# A lower bound for every wave function made of electron pairs in fixed orbitals: the π electrons of azete

Azete (C₃H₃N, SMILES C1=CN=C1, with its heavy atoms numbered from the left). Bond lengths in Å: C1–C2 1.33; N–C4 1.27. We keep 4 electrons in 4 localized RHF/6-31G* orbitals, and freeze the other 24. Filled in the mean field: 1 = π(N–C4), 2 = π(C1–C2). Empty: 3 = π*(N–C4), 4 = π*(C1–C2). Only h_pp and the Coulomb and exchange integrals are kept, as no others matter below.

H = Σ h_pq E_pq + ½ Σ (pq|rs) (E_pq E_rs − δ_qr E_ps), where E_pq = a†_p↑ a_q↑ + a†_p↓ a_q↓. It is defined by these rounded integrals, in units of 5 millihartree, with h_pq = h_qp and (pq|rs) = (qp|rs) = (rs|pq). Any others are zero.
h11 = −300, h22 = −282, h33 = −232, h44 = −221
(11|11) = 103, (11|22) = 55, (11|33) = 101, (11|44) = 55, (22|22) = 93, (22|33) = 55, (22|44) = 94, (33|33) = 108, (33|44) = 55, (44|44) = 101
(12|12) = 1, (13|13) = 30, (23|23) = 1, (24|24) = 28, (34|34) = 1

Proved bounds are rounded outwards, the gaps between them come from the printed numbers, and a number after “at most” is rounded up. Means, estimates and other approximate numbers below are rounded one at a time, so a list of them can miss its exact total in the last digit, and one that shows as zero may just be small.

Let E be the lowest energy of 4 electrons among states in which each of these orbitals is either empty or doubly occupied (seniority zero). They include perfect pairing, the antisymmetrized geminal power and pair coupled cluster in these orbitals, so a lower bound on E limits the expectation value of H in any of those wave functions.

## Pairs as hard-core bosons

Let b_p = a_p↓ a_p↑ and N_p = b_p†b_p, which is 0 or 1. The b of different orbitals commute, and b_p b_p† = 1 − N_p. On these states
H = Σ_p (2 h_pp + (pp|pp)) N_p + Σ_{p<q} (4 (pp|qq) − 2 K_pq) N_p N_q + Σ_{p<q} K_pq (b_p†b_q + b_q†b_p),
with K_pq = (pq|pq). Count departures from the mean-field state Φ by x_i = 1 − N_i for its filled orbitals and x_a = N_a for its empty ones. Then the first two sums are
D = −750 + 279 x1 + 253 x2 + 206 x3 + 199 x4 + 218 x1x2 − 344 x1x3 − 220 x1x4 − 218 x2x3 − 320 x2x4 + 218 x3x4

## A trial state

Moving a pair from i to a raises D by some Δ. If that were the only excitation, it would have the amplitude −t, with t = K/(Δ/2 + √(Δ²/4 + K²)), and would lower the energy by K t. These are the main ones.

| i → a | K | Δ | t | K t |
| --- | --- | --- | --- | --- |
| 1 → 3 | 30 | 141 | 0.204 | 6.12 |
| 2 → 3 | 1 | 241 | 0.004 | 0.00 |
| 2 → 4 | 28 | 132 | 0.2033 | 5.69 |

Tuning the amplitudes numerically for the lowest energy gives
ψ = exp(−0.2 b3†b1 − 0.2 b4†b2) Φ.
Summing exactly over its 4 configurations gives ⟨x⟩ ≈ (0.038, 0.038, 0.038, 0.038). D has the mean −739.5029 and the hops −22.3076, both rounded up, so E ≤ −761.81.

## A nearly linear bound on D

The squares will need a positive multiple of each x, so first get rid of most of D's products. They are large, but they are nearly those of the square of the total charge. With y_i = −x_i and y_a = x_a, the sum Σ y is zero, so we may subtract (Σ λ_p y_p)(Σ y). That takes λ_p + λ_q from the coefficient of each y_p y_q, and λ_p from that of x_p, as x² = x. If every y_p y_q had the same coefficient, taking each λ to be half of it would remove them all. In general we tune the λ numerically for the best final bound, together with the bounds on the products that remain. That tuning allows the square of any combination of the b, or of the b†, and not only the simpler squares in the next section. Tuning the λ, with general squares and nothing rounded, reaches a lower bound of about −761.90 (computed, not proved). With
λ = (116, 103, 115, 104),
D = −750 + 163 x1 + 150 x2 + 91 x3 + 95 x4 − x1x2 − 113 x1x3 − 113 x2x4 − x3x4
Drop the positive products. Bound each negative one by its own x, using x_p (1 − x_q) ≥ 0:
−x1x2 ≥ −x1, −113 x1x3 ≥ −63 x1 − 50 x3, −113 x2x4 ≥ −50 x2 − 63 x4, −x3x4 ≥ −x3
That leaves
D ≥ −750 + 99 x1 + 100 x2 + 40 x3 + 32 x4

## Squares that vanish to first order

To first order in its amplitudes, a state like ψ is annihilated by B_i = b_i† + Σ_a t_ia b_a† and by B_a = b_a + Σ_i t_ia b_i. Subtract Σ z_p B_p†B_p from H. That removes the hop between i and a exactly if t_ia = K_ia/(z_i + z_a). The squares of the B also contain z_p x_p + r_p (1 − x_p), where r_p = Σ_q z_q t_pq², which we round up, and the r are what lowers the bound. A hop c between two filled or two empty orbitals becomes a square when |c| (x_p + x_q) is added, so that is taken from the x too. The z should be as large as all this allows. Subtracting μ Σ y trades the filled orbitals' coefficients against the empty ones'. The numerically tuned value μ = −34 leaves room for
z = (67.4, 67.9, 76, 67.9)
B1 = b1† + (30/143.4) b3†
B2 = b2† + (1/143.9) b3† + (28/135.8) b4†
B3 = b3 + (30/143.4) b1 + (1/143.9) b2
B4 = b4 + (28/135.8) b2

The squares' cross terms also change the hops between two filled or two empty orbitals, to c = K_pq − Σ_s z_s t_ps t_qs. The table below adds up their unrounded sizes for each orbital, and rounds up. The c are about
0.89 for 1–2, 0.90 for 3–4

| orbital | coefficient of x, with μ | z | r | sizes of its leftover hops | what is left |
| --- | --- | --- | --- | --- | --- |
| 1 | 65 | 67.4 | 3.327 | 0.89 | 0.037 |
| 2 | 66 | 67.9 | 2.891 | 0.89 | 0.101 |
| 3 | 74 | 76 | 2.954 | 0.91 | 0.044 |
| 4 | 66 | 67.9 | 2.887 | 0.91 | 0.077 |

No leftover is negative. Hence E ≥ −750 − 3.327 − 2.891 − 2.954 − 2.887 = −762.059.

The lower bound is at most 0.25 below the upper bound. Evaluating each nonnegative part in ψ shows where that slack lies.

| part | slack |
| --- | --- |
| the squares for the filled orbitals | 0.01 |
| the squares for the empty orbitals | 0.01 |
| the squares for the leftover hops | 0.14 |
| the products that were dropped or bounded | 0.07 |
| the leftover terms in x, and rounding | 0.01 |
| rounding of the total and of the rows above | 0.01 |

## Putting the other hops to work

A hop K between two filled or two empty orbitals was paid for by the plain square of b_p + b_q or its adjoint, which doesn't vanish on ψ. Use the square of B_p + B_q instead. It pays for part of the main hops as well, and should win back up to about K Σ_s (t_ps + t_qs)².

| hop | K | estimated gain |
| --- | --- | --- |
| 1–2 | 1 | 0.09 |
| 3–4 | 1 | 0.09 |

Do this for 1–2 and 3–4. So subtract Σ Z_pq B_p†B_q, where the matrix Z has z on its diagonal and these K off it, and is positive definite. The amplitudes must now solve Σ_j Z_ij t_ja + Σ_b t_ib Z_ba = K_ia, and r_p = Σ t_pq Z_qs t_sp. With μ = −34, take
z = (68.2, 68.7, 76.8, 68.7)
B1 = b1† + 0.2069 b3† − 0.003 b4†
B2 = b2† + 0.0041 b3† + 0.2038 b4†
B3 = b3 + 0.2069 b1 + 0.0041 b2
B4 = b4 − 0.003 b1 + 0.2038 b2

The squares' cross terms also change the hops between two filled or two empty orbitals, to c = K_pq − Z_pq − Σ t_ps Z_su t_uq. The table below adds up their unrounded sizes for each orbital, and rounds up. The c are about
−0.07 for 1–2, −0.06 for 3–4

| orbital | coefficient of x, with μ | z | r | sizes of its leftover hops | what is left |
| --- | --- | --- | --- | --- | --- |
| 1 | 65 | 68.2 | 3.288 | 0.07 | 0.018 |
| 2 | 66 | 68.7 | 2.857 | 0.07 | 0.087 |
| 3 | 74 | 76.8 | 2.923 | 0.06 | 0.063 |
| 4 | 66 | 68.7 | 2.853 | 0.06 | 0.093 |

No leftover is negative. Rounding the amplitudes leaves hops between filled and empty orbitals whose sizes add up to at most 0.013. Hence E ≥ −750 − 3.288 − 2.857 − 2.923 − 2.853 − 0.013 = −761.934.

The lower bound is at most 0.13 below the upper bound. Evaluating each nonnegative part in ψ shows where that slack lies.

| part | slack |
| --- | --- |
| the squares for the filled orbitals | 0.01 |
| the squares for the empty orbitals | 0.01 |
| the squares for the leftover hops | 0.01 |
| the products that were dropped or bounded | 0.07 |
| the leftover terms in x, and rounding | 0.03 |

## Testing a natural-orbital functional

Piris's functional PNOF7 prescribes the means of x_p x_q and b_p†b_q directly, without a wave function. Pair the orbitals as 1–3 and 2–4, and let φ_p = √(⟨x_p⟩(1 − ⟨x_p⟩)). The two orbitals of a pair are excited together, with ⟨b_i†b_a⟩ = −φ_i. Orbitals of different pairs are excited independently, and yet have ⟨b_p†b_q⟩ = −φ_p φ_q. With ⟨x⟩ = 0.041 and 0.041 for the pairs, which is near its minimum, and 0 for any other orbital, its energy is about −762.05. That is below the bound, so no paired state has these means, and some part of the proof must be negative for them.

| part | value for PNOF7 |
| --- | --- |
| the squares for the filled orbitals | −0.12 |
| the squares for the empty orbitals | −0.12 |
| the squares for the leftover hops | 0.02 |
| the products that were dropped or bounded | 0.08 |
| the leftover terms in x, and rounding | 0.03 |
| rounding of the total and of the rows above | −0.01 |

## Result

So, rounding outwards, −761.94 ≤ E ≤ −761.81 is proved for this Hamiltonian. The window is 0.13 wide (about 0.65 millihartree), against the 11.81 by which the upper bound lies below the mean-field determinant. Diagonalizing in floating point gives E ≈ −761.82, which isn't part of the proof.

# The same method for the π electrons of azete with its C1–C4 bond stretched to 1.70 Å

Azete (C₃H₃N, SMILES C1=CN=C1, with its heavy atoms numbered from the left), with its C1–C4 bond stretched from 1.53 to 1.70 Å. Bond lengths in Å: C1–C2 1.33; N–C4 1.27. We keep 4 electrons in 4 localized RHF/6-31G* orbitals, and freeze the other 24. Filled in the mean field: 1 = π(N–C4), 2 = π(C1–C2). Empty: 3 = π*(N–C4), 4 = π*(C1–C2). Only h_pp and the Coulomb and exchange integrals are kept, as no others matter below.

H = Σ h_pq E_pq + ½ Σ (pq|rs) (E_pq E_rs − δ_qr E_ps), where E_pq = a†_p↑ a_q↑ + a†_p↓ a_q↓. It is defined by these rounded integrals, in units of 5 millihartree, with h_pq = h_qp and (pq|rs) = (qp|rs) = (rs|pq). Any others are zero.
h11 = −299, h22 = −278, h33 = −230, h44 = −219
(11|11) = 103, (11|22) = 53, (11|33) = 101, (11|44) = 54, (22|22) = 93, (22|33) = 53, (22|44) = 94, (33|33) = 108, (33|44) = 53, (44|44) = 100
(12|12) = 1, (13|13) = 31, (14|14) = 1, (24|24) = 28, (34|34) = 1

Let E be the lowest energy of 4 electrons among states in which each of these orbitals is either empty or doubly occupied (seniority zero).

## Pairs as hard-core bosons

On these states
H = Σ_p (2 h_pp + (pp|pp)) N_p + Σ_{p<q} (4 (pp|qq) − 2 K_pq) N_p N_q + Σ_{p<q} K_pq (b_p†b_q + b_q†b_p),
with K_pq = (pq|pq). Count departures from the mean-field state Φ by x_i = 1 − N_i for its filled orbitals and x_a = N_a for its empty ones. Then the first two sums are
D = −748 + 285 x1 + 253 x2 + 202 x3 + 196 x4 + 210 x1x2 − 342 x1x3 − 214 x1x4 − 212 x2x3 − 320 x2x4 + 210 x3x4

## A trial state

| i → a | K | Δ | t | K t |
| --- | --- | --- | --- | --- |
| 1 → 3 | 31 | 145 | 0.2048 | 6.35 |
| 1 → 4 | 1 | 267 | 0.004 | 0.00 |
| 2 → 4 | 28 | 129 | 0.208 | 5.82 |

Tuning the amplitudes numerically for the lowest energy gives
ψ = exp(−0.21 b3†b1 − 0.21 b4†b2) Φ.
Summing exactly over its 4 configurations gives ⟨x⟩ ≈ (0.042, 0.042, 0.042, 0.042). D has the mean −736.437 and the hops −23.733, both rounded up, so E ≤ −760.17.

## A nearly linear bound on D

With y_i = −x_i and y_a = x_a, the sum Σ y is zero, so we may subtract (Σ λ_p y_p)(Σ y). Tuning the λ, with general squares and nothing rounded, reaches a lower bound of about −760.42 (computed, not proved). With
λ = (113, 100, 112, 101),
D = −748 + 172 x1 + 153 x2 + 90 x3 + 95 x4 − 3 x1x2 − 117 x1x3 − 119 x2x4 − 3 x3x4
Drop the positive products. Bound each negative one by its own x, using x_p (1 − x_q) ≥ 0:
−3 x1x2 ≥ −3 x1, −117 x1x3 ≥ −61 x1 − 56 x3, −119 x2x4 ≥ −57 x2 − 62 x4, −3 x3x4 ≥ −3 x3
That leaves
D ≥ −748 + 108 x1 + 96 x2 + 31 x3 + 33 x4

## Squares that vanish to first order

Subtract Σ z_p B_p†B_p from H. That removes the hop between i and a exactly if t_ia = K_ia/(z_i + z_a). The numerically tuned value μ = −32 leaves room for
z = (78.1, 66, 65.7, 67)
B1 = b1† + (31/143.8) b3† + (1/145.1) b4†
B2 = b2† + (28/133) b4†
B3 = b3 + (31/143.8) b1
B4 = b4 + (1/145.1) b1 + (28/133) b2

The squares' cross terms also change the hops between two filled or two empty orbitals, to c = K_pq − Σ_s z_s t_ps t_qs. The table below adds up their unrounded sizes for each orbital, and rounds up. The c are about
0.90 for 1–2, 0.88 for 3–4

| orbital | coefficient of x, with μ | z | r | sizes of its leftover hops | what is left |
| --- | --- | --- | --- | --- | --- |
| 1 | 76 | 78.1 | 3.057 | 0.91 | 0.047 |
| 2 | 64 | 66 | 2.97 | 0.91 | 0.06 |
| 3 | 63 | 65.7 | 3.63 | 0.89 | 0.04 |
| 4 | 65 | 67 | 2.929 | 0.89 | 0.039 |

No leftover is negative. Hence E ≥ −748 − 3.057 − 2.97 − 3.63 − 2.929 = −760.586.

The lower bound is at most 0.42 below the upper bound.

| part | slack |
| --- | --- |
| the squares for the filled orbitals | 0.01 |
| the squares for the empty orbitals | 0.01 |
| the squares for the leftover hops | 0.15 |
| the products that were dropped or bounded | 0.24 |
| the leftover terms in x, and rounding | 0.01 |

## Putting the other hops to work

A hop K between two filled or two empty orbitals was paid for by the plain square of b_p + b_q or its adjoint, which doesn't vanish on ψ. Use the square of B_p + B_q instead.

| hop | K | estimated gain |
| --- | --- | --- |
| 1–2 | 1 | 0.09 |
| 3–4 | 1 | 0.09 |

Do this for 1–2 and 3–4. So subtract Σ Z_pq B_p†B_q, where the matrix Z has z on its diagonal and these K off it, and is positive definite. The amplitudes must now solve Σ_j Z_ij t_ja + Σ_b t_ib Z_ba = K_ia, and r_p = Σ t_pq Z_qs t_sp. With μ = −32, take
z = (78.9, 66.8, 66.4, 67.8)
B1 = b1† + 0.2133 b3† + 0.0039 b4†
B2 = b2† − 0.0032 b3† + 0.208 b4†
B3 = b3 + 0.2133 b1 − 0.0032 b2
B4 = b4 + 0.0039 b1 + 0.208 b2

The squares' cross terms also change the hops between two filled or two empty orbitals, to c = K_pq − Z_pq − Σ t_ps Z_su t_uq. The table below adds up their unrounded sizes for each orbital, and rounds up. The c are about
−0.05 for 1–2, −0.07 for 3–4

| orbital | coefficient of x, with μ | z | r | sizes of its leftover hops | what is left |
| --- | --- | --- | --- | --- | --- |
| 1 | 76 | 78.9 | 3.024 | 0.06 | 0.064 |
| 2 | 64 | 66.8 | 2.933 | 0.06 | 0.073 |
| 3 | 63 | 66.4 | 3.59 | 0.07 | 0.12 |
| 4 | 65 | 67.8 | 2.893 | 0.07 | 0.023 |

No leftover is negative. Rounding the amplitudes leaves hops between filled and empty orbitals whose sizes add up to at most 0.021. Hence E ≥ −748 − 3.024 − 2.933 − 3.59 − 2.893 − 0.021 = −760.461.

The lower bound is at most 0.30 below the upper bound.

| part | slack |
| --- | --- |
| the squares for the filled orbitals | 0.00 |
| the squares for the empty orbitals | 0.00 |
| the squares for the leftover hops | 0.01 |
| the products that were dropped or bounded | 0.24 |
| the leftover terms in x, and rounding | 0.03 |
| rounding of the total and of the rows above | 0.02 |

## Testing a natural-orbital functional

Piris's functional PNOF7 prescribes the means of x_p x_q and b_p†b_q directly, without a wave function. Pair the orbitals as 1–3 and 2–4, and let φ_p = √(⟨x_p⟩(1 − ⟨x_p⟩)). With ⟨x⟩ = 0.042 and 0.043 for the pairs, which is near its minimum, and 0 for any other orbital, its energy is about −760.41. That is above the proved bound, so this test doesn't rule these means out.

## Result

So, rounding outwards, −760.47 ≤ E ≤ −760.17 is proved for this Hamiltonian. The window is 0.30 wide (about 1.5 millihartree), against the 12.17 by which the upper bound lies below the mean-field determinant. Diagonalizing in floating point gives E ≈ −760.18, which isn't part of the proof.

# The same method for the π electrons of azete with its C1–C4 bond stretched to 2.30 Å

Azete (C₃H₃N, SMILES C1=CN=C1, with its heavy atoms numbered from the left), with its C1–C4 bond stretched from 1.53 to 2.30 Å. Bond lengths in Å: C1–C2 1.34; N–C4 1.23. We keep 4 electrons in 4 localized RHF/6-31G* orbitals, and freeze the other 24. Filled in the mean field: 1 = π(N–C4), 2 = π(C1–C2). Empty: 3 = π*(N–C4), 4 = π*(C1–C2). Only h_pp and the Coulomb and exchange integrals are kept, as no others matter below.

H = Σ h_pq E_pq + ½ Σ (pq|rs) (E_pq E_rs − δ_qr E_ps), where E_pq = a†_p↑ a_q↑ + a†_p↓ a_q↓. It is defined by these rounded integrals, in units of 5 millihartree, with h_pq = h_qp and (pq|rs) = (qp|rs) = (rs|pq). Any others are zero.
h11 = −304, h22 = −270, h33 = −230, h44 = −205
(11|11) = 103, (11|22) = 52, (11|33) = 102, (11|44) = 51, (22|22) = 91, (22|33) = 52, (22|44) = 92, (33|33) = 108, (33|44) = 51, (44|44) = 100
(12|12) = 2, (13|13) = 31, (14|14) = 2, (23|23) = 2, (24|24) = 27, (34|34) = 1

Let E be the lowest energy of 4 electrons among states in which each of these orbitals is either empty or doubly occupied (seniority zero).

## Pairs as hard-core bosons

On these states
H = Σ_p (2 h_pp + (pp|pp)) N_p + Σ_{p<q} (4 (pp|qq) − 2 K_pq) N_p N_q + Σ_{p<q} K_pq (b_p†b_q + b_q†b_p),
with K_pq = (pq|pq). Count departures from the mean-field state Φ by x_i = 1 − N_i for its filled orbitals and x_a = N_a for its empty ones. Then the first two sums are
D = −750 + 301 x1 + 245 x2 + 198 x3 + 204 x4 + 204 x1x2 − 346 x1x3 − 200 x1x4 − 204 x2x3 − 314 x2x4 + 202 x3x4

## A trial state

| i → a | K | Δ | t | K t |
| --- | --- | --- | --- | --- |
| 1 → 3 | 31 | 153 | 0.1949 | 6.04 |
| 1 → 4 | 2 | 305 | 0.007 | 0.01 |
| 2 → 3 | 2 | 239 | 0.008 | 0.02 |
| 2 → 4 | 27 | 135 | 0.1926 | 5.20 |

Tuning the amplitudes numerically for the lowest energy gives
ψ = exp(−0.19 b3†b1 − 0.01 b3†b2 − 0.19 b4†b2) Φ.
Summing exactly over its 5 configurations gives ⟨x⟩ ≈ (0.035, 0.035, 0.035, 0.035). D has the mean −739.94 and the hops −21.29, both rounded up, so E ≤ −761.23.

## A nearly linear bound on D

With y_i = −x_i and y_a = x_a, the sum Σ y is zero, so we may subtract (Σ λ_p y_p)(Σ y). Tuning the λ, with general squares and nothing rounded, reaches a lower bound of about −761.27 (computed, not proved). With
λ = (109, 95, 110, 92),
D = −750 + 192 x1 + 150 x2 + 88 x3 + 112 x4 − 127 x1x3 + x1x4 + x2x3 − 127 x2x4
Keep each positive product k_ia x_i x_a whose filled and empty orbitals are joined by a hop, and drop the other positive products. Bound each negative one by its own x, using x_p (1 − x_q) ≥ 0:
−127 x1x3 ≥ −80 x1 − 47 x3, −127 x2x4 ≥ −47 x2 − 80 x4
That leaves
D ≥ −750 + 112 x1 + 103 x2 + 41 x3 + 32 x4 + x1x4 + x2x3

## Squares that vanish to first order

Subtract Σ z_p B_p†B_p from H. Subtract the square of b_i†b_a + t_ia too, with the weight k_ia, which uses up a kept product and costs k_ia t_ia². That removes the hop between i and a exactly if t_ia = K_ia/(z_i + z_a + k_ia). The numerically tuned value μ = −35 leaves room for
z = (78.4, 69, 78.4, 69)
B1 = b1† + (31/156.8) b3† + (2/148.4) b4†
B2 = b2† + (2/148.4) b3† + (27/138) b4†
B3 = b3 + (31/156.8) b1 + (2/148.4) b2
B4 = b4 + (2/148.4) b1 + (27/138) b2

The squares' cross terms also change the hops between two filled or two empty orbitals, to c = K_pq − Σ_s z_s t_ps t_qs. The table below adds up their unrounded sizes for each orbital, and rounds up. The c are about
1.61 for 1–2, 0.61 for 3–4

| orbital | coefficient of x, with μ | z | r | sizes of its leftover hops | what is left |
| --- | --- | --- | --- | --- | --- |
| 1 | 77 | 78.4 | 3.077 | 1.61 | 0.067 |
| 2 | 68 | 69 | 2.656 | 1.61 | 0.046 |
| 3 | 76 | 78.4 | 3.077 | 0.61 | 0.067 |
| 4 | 67 | 69 | 2.656 | 0.61 | 0.046 |

No leftover is negative. The terms k t² add up to at most 0.001. Hence E ≥ −750 − 3.077 − 2.656 − 3.077 − 2.656 − 0.001 = −761.467.

The lower bound is at most 0.24 below the upper bound.

| part | slack |
| --- | --- |
| the squares for the filled orbitals | 0.02 |
| the squares for the empty orbitals | 0.02 |
| the squares for the leftover hops | 0.16 |
| the squares of the b_i†b_a + t | 0.00 |
| the products that were dropped or bounded | 0.01 |
| the leftover terms in x, and rounding | 0.01 |
| rounding of the total and of the rows above | 0.02 |

## Putting the other hops to work

A hop K between two filled or two empty orbitals was paid for by the plain square of b_p + b_q or its adjoint, which doesn't vanish on ψ. Use the square of B_p + B_q instead.

| hop | K | estimated gain |
| --- | --- | --- |
| 1–2 | 2 | 0.18 |
| 3–4 | 1 | 0.09 |

Do this for 1–2 and 3–4. So subtract Σ Z_pq B_p†B_q, where the matrix Z has z on its diagonal and these K off it, and is positive definite. The amplitudes must now solve Σ_j Z_ij t_ja + Σ_b t_ib Z_ba + k_ia t_ia = K_ia, and r_p = Σ t_pq Z_qs t_sp. With μ = −35, take
z = (79.6, 70.2, 78.6, 69.2)
B1 = b1† + 0.1958 b3† + 0.0095 b4†
B2 = b2† + 0.0094 b3† + 0.1935 b4†
B3 = b3 + 0.1958 b1 + 0.0094 b2
B4 = b4 + 0.0095 b1 + 0.1935 b2

The squares' cross terms also change the hops between two filled or two empty orbitals, to c = K_pq − Z_pq − Σ t_ps Z_su t_uq. The table below adds up their unrounded sizes for each orbital, and rounds up. The c are about
−0.31 for 1–2, −0.35 for 3–4

| orbital | coefficient of x, with μ | z | r | sizes of its leftover hops | what is left |
| --- | --- | --- | --- | --- | --- |
| 1 | 77 | 79.6 | 3.024 | 0.31 | 0.114 |
| 2 | 68 | 70.2 | 2.602 | 0.31 | 0.092 |
| 3 | 76 | 78.6 | 3.066 | 0.36 | 0.106 |
| 4 | 67 | 69.2 | 2.643 | 0.36 | 0.083 |

No leftover is negative. Rounding the amplitudes leaves hops between filled and empty orbitals whose sizes add up to at most 0.019. The terms k t² add up to at most 0.001. Hence E ≥ −750 − 3.024 − 2.602 − 3.066 − 2.643 − 0.019 − 0.001 = −761.355.

The lower bound is at most 0.13 below the upper bound.

| part | slack |
| --- | --- |
| the squares for the filled orbitals | 0.01 |
| the squares for the empty orbitals | 0.01 |
| the squares for the leftover hops | 0.04 |
| the squares of the b_i†b_a + t | 0.00 |
| the products that were dropped or bounded | 0.01 |
| the leftover terms in x, and rounding | 0.04 |
| rounding of the total and of the rows above | 0.02 |

## Testing a natural-orbital functional

Piris's functional PNOF7 prescribes the means of x_p x_q and b_p†b_q directly, without a wave function. Pair the orbitals as 1–3 and 2–4, and let φ_p = √(⟨x_p⟩(1 − ⟨x_p⟩)). With ⟨x⟩ = 0.039 and 0.039 for the pairs, which is near its minimum, and 0 for any other orbital, its energy is about −761.75. That is below the bound, so no paired state has these means, and some part of the proof must be negative for them.

| part | value for PNOF7 |
| --- | --- |
| the squares for the filled orbitals | −0.32 |
| the squares for the empty orbitals | −0.21 |
| the squares for the leftover hops | 0.10 |
| the squares of the b_i†b_a + t | 0.00 |
| the products that were dropped or bounded | 0.00 |
| the leftover terms in x, and rounding | 0.04 |
| rounding of the total and of the rows above | −0.01 |

## Result

So, rounding outwards, −761.36 ≤ E ≤ −761.23 is proved for this Hamiltonian. The window is 0.13 wide (about 0.65 millihartree), against the 11.23 by which the upper bound lies below the mean-field determinant. Diagonalizing in floating point gives E ≈ −761.25, which isn't part of the proof.